A trapped atom with Weyl spin–orbit coupling

A spin-½ particle in three continuum dimensions has H = ½p² + ½r² + 2σ·p + ½σ·L, with Pauli matrices σ and ħ = m = 1. Enclose E, the lowest level of total angular momentum J = 5/2.

Bounds, including intermediate ones, are rounded outwards (lower ones down, upper ones up). Relative gaps and percentages come from the printed numbers.

The oscillator states (n, ℓ) in this sector have ℓ = 2 or 3, and energy 2n + ℓ + 3/2. On them σ·L = 2 and −4. The term in σ·p joins (n, 2) to (n, 3), with the squared element 4(n + 7/2), and (n, 3) to (n + 1, 2), with 4(n + 1). The sector is a chain with energies aᵢ and bonds bᵢ from i to i + 1:
i | n, ℓ | aᵢ | bᵢ²
0 | 0, 2 | 4.5 | 14
1 | 0, 3 | 2.5 | 4
2 | 1, 2 | 6.5 | 18
3 | 1, 3 | 4.5 | 8
4 | 2, 2 | 8.5 | 22
5 | 2, 3 | 6.5 | 12
6 | 3, 2 | 10.5 | 26
7 | 3, 3 | 8.5 | 16
8 | 4, 2 | 12.5 | 30
9 | 4, 3 | 10.5 | 20
10 | 5, 2 | 14.5 | 34
11 | 5, 3 | 12.5 | 24
12 | 6, 2 | 16.5 | 38
13 | 6, 3 | 14.5 | 28

Cutting the chain gives upper bounds. For lower bounds, Cauchy–Schwarz trades each bond b of the tail for shifts −w and −b²/w of its two sites. If the tail then stays above ε, there are at most as many levels below ε as negative pivots dᵢ = aᵢ − ε − bᵢ²/dᵢ₊₁.

Keep 6 sites, with w alternating between 2 and 3.4 from b₅ on. Site 6 becomes 10.5 − 3.4 − 12/2 ≥ 1.100, and site 7 becomes 8.5 − 2 − 26/3.4 ≥ −1.148. Every two sites these rise by 0 and 0.82. At ε = −1.149:
  d₅ = 7.649 − 2 ≈ 5.649
  d₄ = 9.649 − 22/5.649 ≈ 5.754505
  d₃ = 5.649 − 8/5.754505 ≈ 4.258785
  d₂ = 7.649 − 18/4.258785 ≈ 3.42244
  d₁ = 3.649 − 4/3.42244 ≈ 2.48024
  d₀ = 5.649 − 14/2.48024 ≈ 0.0044
With no negative pivots, E ≥ −1.149. The plain cut at ε = −1.117 has
  d₅ = 7.617
  d₄ = 9.617 − 22/7.617 ≈ 6.72872
  d₃ = 5.617 − 8/6.72872 ≈ 4.42807
  d₂ = 7.617 − 18/4.42807 ≈ 3.55202
  d₁ = 3.617 − 4/3.55202 ≈ 2.49088
  d₀ = 5.617 − 14/2.49088 ≈ −0.0035
With one negative pivot, E ≤ −1.117.

Keep 12 sites, with w alternating between 2 and 2.8 from b₁₁ on. Site 12 becomes 16.5 − 2.8 − 24/2 ≥ 1.7000000, and site 13 becomes 14.5 − 2 − 38/2.8 ≥ −1.0714286. Every two sites these rise by 0 and 0.57. At ε = −1.1359275:
  d₁₁ = 13.6359275 − 2 ≈ 11.6359275
  d₁₀ = 15.6359275 − 34/11.6359275 ≈ 12.713942983
  d₉ = 11.6359275 − 20/12.713942983 ≈ 10.062851388
  d₈ = 13.6359275 − 30/10.062851388 ≈ 10.654665148
  d₇ = 9.6359275 − 16/10.654665148 ≈ 8.134237885
  d₆ = 11.6359275 − 26/8.134237885 ≈ 8.439561674
  d₅ = 7.6359275 − 12/8.439561674 ≈ 6.214052708
  d₄ = 9.6359275 − 22/6.214052708 ≈ 6.095564868
  d₃ = 5.6359275 − 8/6.095564868 ≈ 4.323497861
  d₂ = 7.6359275 − 18/4.323497861 ≈ 3.472631812
  d₁ = 3.6359275 − 4/3.472631812 ≈ 2.484063376
  d₀ = 5.6359275 − 14/2.484063376 ≈ 0.00000044
With no negative pivots, E ≥ −1.1359275. The plain cut at ε = −1.1359249 has
  d₁₁ = 13.6359249
  d₁₀ = 15.6359249 − 34/13.6359249 ≈ 13.14251134
  d₉ = 11.6359249 − 20/13.14251134 ≈ 10.11414573
  d₈ = 13.6359249 − 30/10.11414573 ≈ 10.66978215
  d₇ = 9.6359249 − 16/10.66978215 ≈ 8.13636289
  d₆ = 11.6359249 − 26/8.13636289 ≈ 8.44039388
  d₅ = 7.6359249 − 12/8.44039388 ≈ 6.214190302
  d₄ = 9.6359249 − 22/6.214190302 ≈ 6.095640658
  d₃ = 5.6359249 − 8/6.095640658 ≈ 4.323511579
  d₂ = 7.6359249 − 18/4.323511579 ≈ 3.4726424221
  d₁ = 3.6359249 − 4/3.4726424221 ≈ 2.4840642954
  d₀ = 5.6359249 − 14/2.4840642954 ≈ −0.000000074
With one negative pivot, E ≤ −1.1359249.

In exact arithmetic, with gaps relative to the oscillator energy 1:
sites | first w | lower | upper | relative gap | seconds
1 | 6.3 | −1.9 | 4.6 | 6.5 | 0.02
2 | 2 | −1.8 | −0.3 | 1.5 | 0.03
3 | 4.8 | −1.28 | −0.73 | 0.55 | 0.04
4 | 2 | −1.27 | −0.99 | 0.28 | 0.04
5 | 3.9 | −1.149 | −1.072 | 0.077 | 0.04
6 | 2 | −1.149 | −1.117 | 0.032 | 0.04
8 | 2 | −1.1366 | −1.1345 | 0.0021 | 0.04
10 | 2 | −1.135950 | −1.135863 | 8.7e-5 | 0.04
12 | 2 | −1.1359275 | −1.1359249 | 2.6e-6 | 0.04
15 | 2.7 | −1.1359268409 | −1.1359268343 | 6.6e-9 | 0.04

The eigenstate's weights on sites 0 to 11 are about 0.1995, 0.4526, 0.1501, 0.1445, 0.0311, 0.0177, 0.0030, 0.0012, 1.7e-4, 4.9e-5, 6.0e-6 and 1.4e-6 (uncertified). Second-order perturbation theory from site 1 gives 2.5 − 14/2 − 4/4 ≈ −5.500, which is below the best lower bound by 436% of 1.

The lowest level at four values of J:
J | without σ·p | lower | upper
1/2 | 1.5 | −1.83193 | −1.83192
3/2 | 2 | −1.51680 | −1.51679
5/2 | 2.5 | −1.13593 | −1.13592
7/2 | 3 | −0.71862 | −0.71861
Of these, J = 1/2 is the lowest.